Is Seidl's plan optimal for three electrons with a softened Coulomb repulsion?

On a continuous line, the unit cells from x = 0 to 9 have constant densities ρ = A 0.5, B 0.75, C 0.5, D 0.35, E 0.3, F 0.2, G 0.15, H 0.15, J 0.1. Pairs at distance d repel with w = 1/√(d² + 16). V is the least mean repulsion of any plan, a joint distribution of the 3 positions with density ρ.

Bounds on V are rounded outwards (lower ones down, upper ones up), and percentages come from the printed numbers. Numbers after “at least” are rounded down, and those after “within” up, as is the constant κ.

With ∫xρ = 9.25 and ∫x²ρ = 43.600, the mean d² of a pair is at most (43.600 − 85.563/3) ≈ 15.08, which would need a fixed centre of mass. As w is falling and convex in d², V ≥ 0.538.

The running totals of ρ are 0.5, 1.25, 1.75, 2.1, 2.4, 2.6, 2.75, 2.9, 3. Seidl's plan puts particles where they reach t, t + 1 and t + 2, for t uniform in (0, 1), moving linearly through
t | positions | repulsion, at the unrounded positions
0 | 0, 1.67, 3.71 | 0.637
0.1 | 0.2, 1.8, 4 | 0.632
0.25 | 0.5, 2, 4.5 | 0.623
0.4 | 0.8, 2.3, 5 | 0.614
0.5 | 1, 2.5, 5.5 | 0.600
0.6 | 1.13, 2.7, 6 | 0.584
0.75 | 1.33, 3, 7 | 0.552
0.9 | 1.53, 3.43, 8 | 0.522
1 | 1.67, 3.71, 9 | 0.493
Integrating over t gives V ≤ 0.5866536. The plan would be optimal if w were convex in d, but w is concave below d ≈ 2.83. The tangent at d = 5.09 stays under w down to 0, and using it on that stretch makes w convex and gives V ≥ 0.5679500. The two differ because neighbours come within 1.50.

A plan on cell centres becomes a continuous one, with the same distances, when all particles slide together across their cells. This one gives V ≤ 0.5854:
probability | cells | d | repulsion, rounded
0.15 | ACE | 2, 4, 2 | 0.2236 + 0.1768 + 0.2236 = 0.6240
0.1 | ACF | 2, 5, 3 | 0.2236 + 0.1562 + 0.2000 = 0.5798
0.1 | ADD | 3, 3, 0 | 0.2000 + 0.2000 + 0.2500 = 0.6500
0.15 | ADE | 3, 4, 1 | 0.2000 + 0.1768 + 0.2425 = 0.6193
0.1 | BBF | 0, 4, 4 | 0.2500 + 0.1768 + 0.1768 = 0.6036
0.15 | BBG | 0, 5, 5 | 0.2500 + 0.1562 + 0.1562 = 0.5624
0.15 | BCH | 1, 6, 5 | 0.2425 + 0.1387 + 0.1562 = 0.5374
0.1 | BCJ | 1, 7, 6 | 0.2425 + 0.1240 + 0.1387 = 0.5052

For a lower bound, take any plan and round each coordinate up or down at random, independently and without bias, to a mesh of spacing h. That adds a variance of h²/6 on average, so if w″ ≤ κ the repulsion rises by at most κh²/6 for each pair, or κh²/2 in all. Here w″ peaks at d² = 24, and κ = 0.00317 suffices. Whatever the plan, each cell's weight goes equally to its ends, giving node occupations m. So for any potential u on the nodes, the rounded plan costs at least the mesh bound, Σmu + min(repulsion − Σu), minimized over all their configurations. For h = 1, with an optimal u rounded:
x = 0, 1, 2, 3, 4, 5, 6, 7, 8, 9: m = 0.25, 0.625, 0.625, 0.425, 0.325, 0.25, 0.175, 0.15, 0.125, 0.05; u = 0.1291, 0.1729, 0.2005, 0.2048, 0.1891, 0.1495, 0.1057, 0.065, 0.0297, 0
Rounded down, Σmu is 0.48348 and the minimum is 0.09625, with particles at 0, 4 and 4.

Finer meshes, with upper bounds from sliding plans across cells of side h (the best of which stands for V in gap/V), give
h | nodes | mesh bound | κh²/2, rounded up | V ≥ | V ≤ | gap/V | time
1 | 10 | 0.5797 | 0.0016 | 0.5781 | 0.5854 | 1.3% | 0.01 s
1/2 | 19 | 0.58183 | 0.00040 | 0.58143 | 0.58313 | 0.29% | 0.01 s
1/4 | 37 | 0.58232 | 0.00010 | 0.58222 | 0.58266 | 0.076% | 0.03 s
1/8 | 73 | 0.582448 | 0.000025 | 0.582423 | 0.582531 | 0.019% | 0.07 s
1/16 | 145 | 0.5824799 | 0.0000062 | 0.5824737 | 0.5825006 | 0.0046% | 0.4 s
1/32 | 289 | 0.5824878 | 0.0000016 | 0.5824862 | 0.5824931 | 0.0012% | 2 s

In the finest mesh plan, particles can coincide, and the centre of mass has variance 0.30, against 0.72 in Seidl's. A particle's mean distance to its nearest neighbour, by its cell, is (uncertified)
cell | A | B | C | D | E | F | G | H | J
Seidl's plan | 1.54 | 1.67 | 1.54 | 1.93 | 2.48 | 3.00 | 3.65 | 4.29 | 4.93
mesh plan | 2.37 | 0.71 | 1.50 | 0.62 | 1.64 | 3.46 | 4.69 | 5.08 | 5.59

The best of these bounds are 0.5824862 ≤ V ≤ 0.5824931, so Seidl's plan is too high by at least 0.71%. Changing the range in w = 1/√(d² + s), and taking the better of the mesh h = 1/16 and the bounds from Seidl's plan:
s | V ≥ | V ≤ | Seidl's plan | which is
1 | 1.0456 | 1.0457 | 1.0457 | optimal, as the tangent at d = 1.28 leaves w unchanged at all its distances
6.25 | 0.76997 | 0.77007 | 0.77119 | too high by at least 0.14%
42.25 | 0.40648 | 0.40650 | 0.40977 | too high by at least 0.80%
144 | 0.238892 | 0.238896 | 0.239953 | too high by at least 0.44%